Slicing a valley into transverse oscillators

(a) A particle in two dimensions has H = −∇² + V with V = x⁴/2 − 2x³ + 36(y − x)² (ħ²/2m = 1). E₀ is its lowest energy. Bound E₀ from below by solving for y at fixed x, and from above by a trial state.
(b) As in (a), with V = x⁴ − 2x³ + 36(y − x)².
(c) As in (a), with V = 3x⁴ − 2x³ + 36(y − x)².

Bounds are rounded outwards (lower ones down, upper ones up). Gaps and percentages come from the rounded numbers as printed.

(a) At fixed x the y oscillator has energy at least 6. So E₀ is at least the lowest level of a particle on the line, for which now V = x⁴/2 − 2x³ + 6. For real W(x), integrating ‖ψ′ + Wψ‖² by parts gives H = A†A + U, with A = d/dx + W and U = V + W′ − W². As A†A ≥ 0, E₀ ≥ inf U, and a number lies under U if the difference can be written with no negative term.

With W = ax², U = (1/2 − a²)x⁴ − 2x³ + 2ax + 6, and inf U is largest near a = 0.0369. For W = x²/10,
  W′ = x/5 and W² = x⁴/100
  U = 49x⁴/100 − 2x³ + x/5 + 6
  U + 8 = 49x⁴/100 − 2x³ + x/5 + 14 = (x − 3)²[(49/100)(x + 47/49)² + 7929/71050] + (484/725)(x − 161/44)² ≥ 0
so E₀ ≥ −8.

With W = bx² + a, U = (1/2 − b²)x⁴ − 2x³ − 2abx² + 2bx + 6 − a², and inf U is largest near a = −3.34 and b = 0.396. For W = x²/3 − 3,
  W′ = 2x/3 and W² = x⁴/9 − 2x² + 9
  U = 7x⁴/18 − 2x³ + 2x² + 2x/3 − 3
  U + 45/8 = 7x⁴/18 − 2x³ + 2x² + 2x/3 + 21/8 = (7/18)(x² − 18x/7 − 1)² + (13/63)(x − 42/13)² + 77/936 ≥ 0
so E₀ ≥ −45/8 > −5.63.

With W = kx² + bx + a, U = (1/2 − k²)x⁴ − (2bk + 2)x³ − (2ak + b²)x² + (2k − 2ab)x − a² + b + 6, and inf U is largest near a = −2.55, b = −1.09 and k = 0.674. For W = 3x²/5 − 4x/5 − 14/5,
  W′ = 6x/5 − 4/5 and W² = 9x⁴/25 − 24x³/25 − 68x²/25 + 112x/25 + 196/25
  U = 7x⁴/50 − 26x³/25 + 68x²/25 − 82x/25 − 66/25
  U + 19/4 = (x − 3)²[(1/10)(x − 1)² + x²/25] + (4/25)(x − 11/4)² ≥ 0
so E₀ ≥ −19/4 = −4.75.

Upper bound, in the plane. Under ψ², let x and y − κx be independent Gaussians with variances α and β, and means x₀ and 0. The Gaussian has ⟨H⟩ = 1/(4α) + 1/(4β) + κ²/(4β) + x₀⁴/2 − 2x₀³ + 3x₀²α − 6x₀α + 3α²/2 + 36β + (1 − κ)²(36x₀² + 36α), and α = 1/6, β = 1/8, κ = 1 and x₀ = 17/6 give E₀ ≤ 3/2 + 2 + 2 − 31223/2592 + 9/2 = −5303/2592 < −2.04.

So −4.75 ≤ E₀ ≤ −2.04, a gap of 25% of the zero-point energy (10.8). Numerically (uncertified) E₀ ≈ −2.748. On the same scale the lower bounds −8.00, −5.63 and −4.75 miss it by 49%, 27% and 19%, and the upper by 6.6%. The problem on the line has its level near −4.600, so slicing causes 93% of the best lower bound's miss.

(b) At fixed x the y oscillator has energy at least 6. So E₀ is at least the lowest level of a particle on the line, for which now V = x⁴ − 2x³ + 6.

With W = ax², U = (1 − a²)x⁴ − 2x³ + 2ax + 6, and inf U is largest near a = 0.266. For W = x²/4,
  W′ = x/2 and W² = x⁴/16
  U = 15x⁴/16 − 2x³ + x/2 + 6
  U − 37/8 = 15x⁴/16 − 2x³ + x/2 + 11/8 = (15/16)(x² − 16x/15 − 7/10)² + (59/240)(x − 108/59)² + 347/3776 ≥ 0
so E₀ ≥ 37/8 > 4.62.

With W = bx² + a, U = (1 − b²)x⁴ − 2x³ − 2abx² + 2bx + 6 − a², and inf U is largest near a = −0.590 and b = 0.462. For W = x²/2 − 1/2,
  W′ = x and W² = x⁴/4 − x²/2 + 1/4
  U = 3x⁴/4 − 2x³ + x²/2 + x + 23/4
  U − 21/4 = 3x⁴/4 − 2x³ + x²/2 + x + 1/2 = (3/4)(x² − 4x/3 − 2/3)² + (1/6)(x − 1)² ≥ 0
so E₀ ≥ 21/4 = 5.25.

Upper bound, in the plane. The Gaussian has ⟨H⟩ = 1/(4α) + 1/(4β) + κ²/(4β) + x₀⁴ − 2x₀³ + 6x₀²α − 6x₀α + 3α² + 36β + (1 − κ)²(36x₀² + 36α), and α = 5/12, β = 5/48, κ = 11/12 and x₀ = 5/6 give E₀ ≤ 3/5 + 12/5 + 121/60 − 325/648 + 15/4 + 5/18 = 27679/3240 < 8.55.

So 5.25 ≤ E₀ ≤ 8.55, a gap of 34% of the zero-point energy (9.81). Numerically (uncertified) E₀ ≈ 8.120. On the same scale the lower bounds 4.62 and 5.25 miss it by 36% and 29%, and the upper by 4.4%. The problem on the line has its level near 5.974, so slicing causes 75% of the best lower bound's miss.

(c) At fixed x the y oscillator has energy at least 6. So E₀ is at least the lowest level of a particle on the line, for which now V = 3x⁴ − 2x³ + 6.

With W = ax, U = 3x⁴ − 2x³ − a²x² + a + 6, and inf U is largest near a = 0.970. For W = x,
  W′ = 1 and W² = x²
  U = 3x⁴ − 2x³ − x² + 7
  U − 13/2 = 3x⁴ − 2x³ − x² + 1/2 = 3(x² − x/3 − 1/3)² + (2/3)(x − 1/2)² ≥ 0
so E₀ ≥ 13/2 = 6.5.

With W = bx + a, U = 3x⁴ − 2x³ − b²x² − 2abx − a² + b + 6, and inf U is largest near a = −0.263 and b = 1.33. For W = 3x/2 − 1/4,
  W′ = 3/2 and W² = 9x²/4 − 3x/4 + 1/16
  U = 3x⁴ − 2x³ − 9x²/4 + 3x/4 + 119/16
  U − 27/4 = 3x⁴ − 2x³ − 9x²/4 + 3x/4 + 11/16 = 3(x² − x/3 − 9/20)² + (7/60)(x − 9/14)² + 89/2800 ≥ 0
so E₀ ≥ 27/4 = 6.75.

Upper bound, in the plane. The Gaussian has ⟨H⟩ = 1/(4α) + 1/(4β) + κ²/(4β) + 3x₀⁴ − 2x₀³ + 18x₀²α − 6x₀α + 9α² + 36β + (1 − κ)²(36x₀² + 36α), and α = 5/24, β = 5/48, κ = 3/4 and x₀ = 5/48 give E₀ ≤ 6/5 + 12/5 + 27/20 + 58825/196608 + 15/4 + 505/1024 < 9.493.

So 6.750 ≤ E₀ ≤ 9.493, a gap of 29% of the zero-point energy (9.48). Numerically (uncertified) E₀ ≈ 9.4219. On the same scale the lower bounds 6.500 and 6.750 miss it by 31% and 28%, and the upper by 0.75%. The problem on the line has its level near 7.3930, so slicing causes 76% of the best lower bound's miss.